Casimir bounds for spins 3/2 and 2 on a triakis tetrahedron

Sites 1, 3, 5, 8 have spin s = 2; sites 2, 4, 6, 7 have spin s = 3/2. H = Σ J Sᵢ·Sⱼ over 18 bonds:
J = 1 on 1–2, 1–4, 1–7, 2–3, 2–8, 3–4, 3–6, 4–5, 5–6, 5–7, 6–8, 7–8
J = −1 on 2–4, 2–6, 2–7, 4–6, 4–7, 6–7
Bound E₀, the lowest of its 160,000 energies, by splitting H into solvable pieces.

Bounds are rounded outwards (lower ones down, upper ones up). Gaps, the slack and its shares come from the printed numbers.

If H is a sum of pieces, E₀ is at least the sum of their lowest eigenvalues. S(A) sums the spins on the sites A, so S(A)² = Σ s(s+1) + 2Σ Sᵢ·Sⱼ. Two such spins of sizes a and b, coupled to c (written a ⊗ b → c), have S(A)·S(B) = [c(c+1) − a(a+1) − b(b+1)]/2. Images are under the 24 symmetries generated by (3 8)(4 7), (2 4)(5 8) and (1 3)(6 7).

Minimizing each bond, E₀ ≥ −12×(3/2)×(2 + 1) − 6×(3/2)×(3/2) = −67.5. That would need S₂·S(1,3,8) = −3×4.5 = −13.5, below its minimum −10.5.

A star is a site with some of its neighbours. A linear program shares the couplings among stars:
  S₂·S(1,3,8) ≥ −(3/2)×(6 + 1) = −10.5; likewise S₄·S(1,3,5), S₆·S(3,5,8) and S₇·S(1,5,8)
  −S₂·S₄ ≥ −(3/2)×(3/2) = −2.25; likewise S₂·S₆, S₂·S₇, S₄·S₆, S₄·S₇ and S₆·S₇
So E₀ ≥ −4×10.5 − 6×2.25 = −55.5. Triangles and tetrahedra such as S(1,2,4,7)² gain nothing. Bicliques such as S(2,4)·S(1,3,6,7) gain nothing.

Any state's mean energy bounds E₀ from above. A collinear state with 2, 4, 6, 7 down satisfies every bond and gives −12×3 − 6×2.25 = −49.5. In a coupled state Sᵢ acts as gᵢS(A) (projection theorem), with g = 1 at first. Joining A to B adds the energy K times the product S(A)·S(B), where K = Σ J gᵢgⱼ over the bonds between them:
  Align S(1,3,5,8) to 8: g = 1/4.
  Align S(2,4,6,7) to 6: g = 1/4, inner bonds −6×1×2.25 = −13.5.
  S(1,3,5,8) with S(2,4,6,7), 8 ⊗ 6 → 2: product (6 − 72 − 42)/2 = −54, K = 12×1×(1/4)×(1/4) = 0.75, energy −40.5.
So E₀ ≤ −13.5 − 40.5 = −54, with S = 2.

method | certified E₀ | relative gap to −54.600
18 bonds | ≥ −67.500 | 24%
+ 244 stars | ≥ −55.500 | 1.6%
+ 21 triangles and tetrahedra | ≥ −55.500 | 1.6%
+ 67 bicliques | ≥ −55.500 | 1.6%
+ mixtures of S(A)², S(B)², S(A)·S(B) (<0.1 s) | ≥ −55.500 | 1.6%
SDP, ⟨O†O⟩ ≥ 0 for O linear in the spins (4 moments, <0.1 s) | ≥ −79.421 | 45%
SDP, O quadratic (36 moments, <0.1 s) | ≥ −54.632 | 0.059%
collinear | ≤ −49.500 | 9.3%
coupled | ≤ −54.000 | 1.1%
matrix-product state (70 multiplets kept, S = 2, 0.8 s) | ≤ −54.600 | 0

Uncertified ⟨Sᵢ·Sⱼ⟩, averaged over images, in the matrix-product state (coupled state in brackets): −3.44 (−3.38) on 1–2, 2.21 (2.25) on 2–4. The last split's slack, −54.6 + 55.5 = 0.9, divides among its pieces by how far their means in that state (from unrounded correlations) exceed their minima:
piece | mean | minimum | share with images
S₂·S(1,3,8) | −10.328 | −10.5 | 76%
−S₂·S₄ | −2.2145 | −2.25 | 24%